Two strictly correlated electrons in a row of two model atoms

On a continuous line, the density ρ is a sum of normalized peaks, with weights 1 for exp(−|x|) and 1 for exp(−|x − 3|). Pairs at distance d repel with w = 1/(d + 1). V is the least mean repulsion of any plan, a joint distribution of the two positions with density ρ.

Bounds on the repulsion are rounded outwards (lower ones down, upper ones up). Gaps come from the printed numbers.

Let N(x) be the mean number to the left of x. For falling, convex w, Seidl's plan is optimal (Colombo, De Pascale and Di Marino): draw t uniformly from (0, 1), and put the electrons where N(x) = t and t + 1. It keeps the count in every interval as steady as whole numbers allow. Here the electrons' territories meet at x = 1.50.

To bound its energy, cut t into K equal slices. Since w is convex, a pair's mean repulsion in a slice is at least w at its mean distance (Jensen), and at most the chord of w there, drawn across all distances that the positions' ranges allow (w at the least, if they are unbounded). For K = 5, with the chords from unrounded positions:
t | ranges of the positions | mean positions | repulsion ≥ | ≤
0 to 0.2 | −∞ to −0.96, 1.50 to 2.31 | −1.96, 1.92 | 0.204 | 0.289
0.2 to 0.4 | −0.96 to −0.27, 2.31 to 2.85 | −0.58, 2.60 | 0.239 | 0.245
0.4 to 0.6 | −0.27 to 0.15, 2.85 to 3.27 | −0.05, 3.05 | 0.243 | 0.247
0.6 to 0.8 | 0.15 to 0.69, 3.27 to 3.96 | 0.40, 3.58 | 0.239 | 0.245
0.8 to 1 | 0.69 to 1.50, 3.96 to ∞ | 1.08, 4.96 | 0.204 | 0.289

Averaging over the slices, with the last upper bound standing for V in gap/V:
K | V ≥ | V ≤ | gap/V | time
1 | 0.224 | 1.000 | 340% | <0.01 s
2 | 0.224 | 0.393 | 74% | <0.01 s
5 | 0.2258 | 0.2630 | 16% | 0.01 s
20 | 0.2276 | 0.2321 | 2.0% | 0.05 s
100 | 0.22797 | 0.22845 | 0.21% | 0.2 s
500 | 0.228014 | 0.228073 | 0.026% | 0.9 s

The dual certificate is the Kantorovich potential u, whose slope at x is the leftward force from the other electron when one is at x. With u(−∞) = 0, uncertified and from unrounded positions:
x | ρ | N(x) | the other | u′ | u
−3 | 0.026 | 0.026 | 1.6 | 0.032 | 0.181
−2 | 0.071 | 0.071 | 1.8 | 0.043 | 0.218
−1 | 0.19 | 0.193 | 2.3 | 0.055 | 0.267
0 | 0.52 | 0.525 | 3.1 | 0.059 | 0.325
1 | 0.25 | 0.884 | 4.5 | 0.049 | 0.381
2 | 0.25 | 1.116 | −1.5 | −0.049 | 0.381
3 | 0.52 | 1.475 | −0.1 | −0.059 | 0.325
4 | 0.19 | 1.807 | 0.7 | −0.055 | 0.267
5 | 0.071 | 1.929 | 1.2 | −0.043 | 0.218
6 | 0.026 | 1.974 | 1.4 | −0.032 | 0.181

Moving the peaks, with their shapes fixed (K = 200):
centres | V ≥ | V ≤
0, 1.5 | 0.30035 | 0.30058
0, 2.25 | 0.26220 | 0.26242
0, 4.5 | 0.17594 | 0.17611
0, 6 | 0.14108 | 0.14122